Two-electron density-matrix bounds for hydrogen sulfide (H₂S), (8e, 6o)

The model geometry is C2v, with these bond lengths in Å: each S–H 1.35. Angle: H1–S–H2 92°. H is the Coulomb Hamiltonian of 8 electrons in the 6 natural orbitals of a ¹A₁ CASSCF/def2-SVP solution, with 5 inner orbitals (3 a₁, 1 b₁, 1 b₂) kept full. This finite model is defined by its integrals in double precision, and its lower bounds say nothing about the continuum.

Orbitals (C2v labels; main atomic weights):
1 (b₁): S 3pπ
2 (a₁): mainly s; S 3s 85%, H 1s 12%
3 (a₁): σ(S–H); S 3p 67%, H 1s 31%
4 (b₂): σ(S–H); S 3p 51%, H 1s 47%
5 (b₂): σ*(S–H); H 1s 50%, S 3p 48%
6 (a₁): σ*(S–H); H 1s 51%, S 3p 30%

The determinant Φ with occupations |222200⟩ lies at −398.5662 hartree. E is H's lowest singlet eigenvalue, in millihartree (mEh) from there, and −E will be called the correlation energy. How closely does each positivity condition bound E, and what does it forbid?

Energy bounds are rounded outwards (lower ones down, upper ones up). The gaps and percentages that follow come from the printed numbers, and are rounded down where marked ≥.

⟨H⟩ is linear in the one- and two-electron density matrices (the moments), so its minimum under conditions that every state obeys is a lower bound, here certified in interval arithmetic. The minimizing moments are called the optimum. With annihilators a, occupations n = a†a and their total N, ⟨B†B⟩ ≥ 0 for any linear combination B of monomials aa (D), a†a† (Q) or a†a (G). For aaa (T1) or a†aa (T2), the three-electron terms cancel in ⟨B†B + BB†⟩ ≥ 0. The moments are spin-invariant, and obey the sum rules ⟨X(N − 8)⟩ = ⟨XS_z⟩ = 0 for X = 1 or a†a. So the 8 electrons form 10 singlet and 18 triplet pairs, and the 4 holes 3 and 3. The 135 distinct moments fill blocks of these sizes.
operators | A₁ | A₂ | B₁ | B₂
D, Q, spin 0 | 10 | 2 | 3 | 6
D, Q, spin 1 | 4 | 2 | 3 | 6
G, spin 0 | 14 | 4 | 6 | 12
G, spin 1 | 14 | 4 | 6 | 12
T1, spin 1/2 | 23 | 12 | 13 | 22
T1, spin 3/2 | 4 | 6 | 4 | 6
T2, spin 1/2 | 72 | 36 | 40 | 68
T2, spin 3/2 | 27 | 18 | 17 | 28

H couples Φ by V = 124 mEh to a function with occupations |221111⟩ that lies Δ = 1391 above it, so those two alone reach about Δ/2 − √(V² + Δ²/4) = −11. Full CI (37 ¹A₁ functions) gives a state Ψ with the leading weights |222200⟩ 0.973, |221111⟩ 0.010, |222020⟩ 0.0058, |220220⟩ 0.0032, |220202⟩ 0.0026, |222002⟩ 0.0023 and occupations 1.999, 1.997, 1.977, 1.973, 0.032, 0.022. Ψ proves E ≤ −35.9037 and is numerically exact, so a lower bound's gap to that is its own slack. Among cheaper upper bounds, CISD (18 functions) gives −35.42 and CISDT (29 functions) gives −35.47.

In the ladder, Pauli caps each spin orbital at one electron. An eigenvalue is the least value of a condition's mean square over B with coefficients of norm 1, and the last column has those below −10⁻⁵ of the next two conditions, at each optimum.
conditions | E ≥ | gap | gap over −E | seconds | eigenvalues
D | −3502 | 3466.0963 | 9654% | 0.02 | Q −2.7, G −11
D+Pauli | −2139 | 2103.0963 | 5858% | 0.01 | Q −1.0, G −6.0
DQ | −53.71 | 17.8063 | 50% | 0.02 | G −0.094, T1 −0.040
DG | −46.32 | 10.4163 | 29% | 0.03 | Q −0.033, T1 −0.015
DQG | −37.185 | 1.2813 | 3.6% | 0.04 | T1 −0.00094, T2 −0.0024
DQG+T1 | −36.526 | 0.6223 | 1.7% | 0.07 | T2 −0.0012
DQG+T2 | −35.9084 | 0.0047 | 0.013% | 0.2 | –
DQG+T1+T2 | −35.9082 | 0.0045 | 0.013% | 0.3 | –

D alone lets orbital 4 [σ(S–H)] hold 3.50 electrons, and Pauli closes 39% of the D gap.

The D+Pauli optimum violates Q, for example on orbital 4 [σ(S–H)]. For B = a†₄↑a†₄↓, B†B = (1−n₄↑)(1−n₄↓) = 1 − n₄↑ − n₄↓ + n₄↑n₄↓ has the mean 0.008 in Ψ, but −1.000 in that optimum. In all, Q closes 99.2% of the D+Pauli gap. Imposing this inequality alone gives E ≥ −2120, or 0.9% of the gain from Q.

The DQ optimum violates G, for example on orbitals 3, 4 [σ(S–H)]. Take B₁ = a†₄↑a₃↓ and B₂ = a†₃↑a₄↓.
rounded mean of | Ψ | DQ
B₁†B₁ = n₃↓(1−n₄↑) = n₃↓ − n₃↓n₄↑ | 0.008 | 0.000
B₂†B₂ = (1−n₃↑)n₄↓ = n₄↓ − n₃↑n₄↓ | 0.006 | 0.000
B₁†B₂ = a†₃↓a₄↑a†₃↑a₄↓ = −a†₃↑a†₃↓a₄↓a₄↑ | −0.007 | −0.013
For B = B₁ + B₂, the last column gives ⟨B†B⟩ = 0.000 + 0.000 − 2×0.013 = −0.026, against 0.000 in Ψ. In all, G closes 93% of the DQ gap. Imposing this 2×2 block alone gives E ≥ −49.37, or 26% of the gain from G. All of G on these 2 orbitals gives E ≥ −47.77, or 36% of that gain.

The DG optimum violates Q, for example on orbitals 1 [S 3pπ], 4 [σ(S–H)] and 6 [σ*(S–H)]. Take B₁ = a†₆↑a†₆↓, B₂ = a†₄↑a†₄↓ and B₃ = a†₁↑a†₁↓.
rounded mean of | Ψ | DG
B₁†B₁ = (1−n₆↑)(1−n₆↓) = 1 − n₆↑ − n₆↓ + n₆↑n₆↓ | 0.984 | 0.980
B₂†B₂ = (1−n₄↑)(1−n₄↓) = 1 − n₄↑ − n₄↓ + n₄↑n₄↓ | 0.008 | 0.006
B₃†B₃ = (1−n₁↑)(1−n₁↓) = 1 − n₁↑ − n₁↓ + n₁↑n₁↓ | 0.001 | 0.004
B₁†B₂ = a₆↓a₆↑a†₄↑a†₄↓ = a†₄↑a†₄↓a₆↓a₆↑ | −0.048 | −0.061
B₁†B₃ = a₆↓a₆↑a†₁↑a†₁↓ = a†₁↑a†₁↓a₆↓a₆↑ | −0.022 | −0.074
B₂†B₃ = a₄↓a₄↑a†₁↑a†₁↓ = a†₁↑a†₁↓a₄↓a₄↑ | 0.002 | −0.007
For B = B₁ + 4B₂ + 5B₃, the last column gives ⟨B†B⟩ = 0.980 + 16×0.006 + 25×0.004 − 8×0.061 − 10×0.074 − 40×0.007 = −0.332, against 0.613 in Ψ. In all, Q closes 88% of the DG gap. Imposing this 3×3 block alone gives E ≥ −46.03, or 3.2% of the gain from Q. All of Q on these 3 orbitals gives E ≥ −46.03, or 3.2% of that gain.

The DQG optimum violates T1, for example on orbitals 3, 4 [σ(S–H)] and 6 [σ*(S–H)]. Take B₁ = a₆↑a₄↓a₄↑ and B₂ = a₆↑a₃↓a₃↑ (braces are anticommutators).
rounded mean of | Ψ | DQG
{B₁†, B₁} = n₄↑n₄↓n₆↑ + (1−n₄↑)(1−n₄↓)(1−n₆↑) = 1 − n₄↑ − n₄↓ − n₆↑ + n₄↑n₄↓ + n₄↑n₆↑ + n₄↓n₆↑ | 0.0096 | 0.0101
{B₂†, B₂} = n₃↑n₃↓n₆↑ + (1−n₃↑)(1−n₃↓)(1−n₆↑) | 0.0062 | 0.0036
{B₁†, B₂} = [n₆↑ + (1−n₆↑)]a†₄↑a†₄↓a₃↓a₃↑ = a†₄↑a†₄↓a₃↓a₃↑ | 0.0068 | 0.0066
In the last column the cross term's size exceeds the Cauchy–Schwarz limit √(0.0101×0.0036) = 0.0060. For B = B₁ − 2B₂, ⟨B†B + BB†⟩ = 0.0101 + 4×0.0036 − 4×0.0066 = −0.0019, against 0.0072 in Ψ. In all, T1 closes 51% of the DQG gap. Imposing this 2×2 block alone gives E ≥ −37.136, or 7.4% of the gain from T1. All of T1 on these 3 orbitals gives E ≥ −37.136, or 7.4% of that gain.

The DQG optimum violates T2, for example on orbitals 3, 4 [σ(S–H)] and 5, 6 [σ*(S–H)]. Take B₁ = a†₅↓a₆↑a₄↑ and B₂ = a†₆↓a₆↑a₃↑.
rounded mean of | Ψ | DQG
{B₁†, B₁} = n₄↑(1−n₅↓)n₆↑ + (1−n₄↑)n₅↓(1−n₆↑) = n₅↓ − n₄↑n₅↓ + n₄↑n₆↑ − n₅↓n₆↑ | 0.0096 | 0.0101
{B₂†, B₂} = n₃↑n₆↑(1−n₆↓) + (1−n₃↑)(1−n₆↑)n₆↓ | 0.0049 | 0.0039
{B₁†, B₂} = −[n₆↑ + (1−n₆↑)]a†₄↑a†₆↓a₅↓a₃↑ = −a†₄↑a†₆↓a₅↓a₃↑ | 0.0064 | 0.0070
In the last column the cross term's size exceeds the Cauchy–Schwarz limit √(0.0101×0.0039) = 0.0063. For B = B₁ − 2B₂, ⟨B†B + BB†⟩ = 0.0101 + 4×0.0039 − 4×0.0070 = −0.0023, against 0.0036 in Ψ. In all, T2 closes 99.6% of the DQG gap. Imposing this 2×2 block alone gives E ≥ −37.068, or 9.2% of the gain from T2. All of T2 on these 4 orbitals gives E ≥ −36.792, or 31% of that gain.

The DQG+T1 optimum violates T2, for example on orbitals 5, 6 [σ*(S–H)]. For B = a†₆↓a₆↑a₅↑, {B†, B} = n₅↑n₆↑(1−n₆↓) + (1−n₅↑)(1−n₆↑)n₆↓ = n₆↓ + n₅↑n₆↑ − n₅↑n₆↓ − n₆↑n₆↓ has the mean 0.00001 in Ψ, but −0.00020 in that optimum. In all, T2 closes 99.3% of the DQG+T1 gap. Imposing this inequality alone gives E ≥ −36.491, or 5.7% of the gain from T2. All of T2 on these 2 orbitals gives E ≥ −36.491, or 5.7% of that gain.

The optima's moments, here and above, are uncertified. In this selection, n with no arrow counts both spins, and S is an orbital's spin.
rounded mean of | Ψ | DQG+T1+T2 | DQG+T1 | DQG | DQ
n₁ | 1.999 | 1.999 | 1.998 | 1.998 | 1.997
n₂ | 1.997 | 1.997 | 1.996 | 1.996 | 1.995
n₃ | 1.977 | 1.977 | 1.977 | 1.976 | 1.967
n₄ | 1.973 | 1.973 | 1.973 | 1.973 | 1.967
n₅ | 0.032 | 0.032 | 0.033 | 0.034 | 0.041
n₆ | 0.022 | 0.022 | 0.023 | 0.023 | 0.033
a†₅↑a†₅↓a₄↓a₄↑ | −0.076 | −0.076 | −0.076 | −0.083 | −0.101
a†₅↑a†₅↓a₃↓a₃↑ | −0.057 | −0.057 | −0.054 | −0.049 | −0.068
a†₆↑a†₆↓a₃↓a₃↑ | −0.051 | −0.051 | −0.051 | −0.059 | −0.089
S₅·S₆ | −0.008 | −0.008 | −0.007 | −0.006 | −0.004
S₃·S₄ | −0.007 | −0.007 | −0.008 | −0.007 | −0.006

So −35.9082 ≤ E ≤ −35.9037. CISD provably holds at least 35.42/37.185 ≥ 95.2% of the correlation energy by DQG, and 35.42/35.9082 ≥ 98.6% by DQG+T1+T2.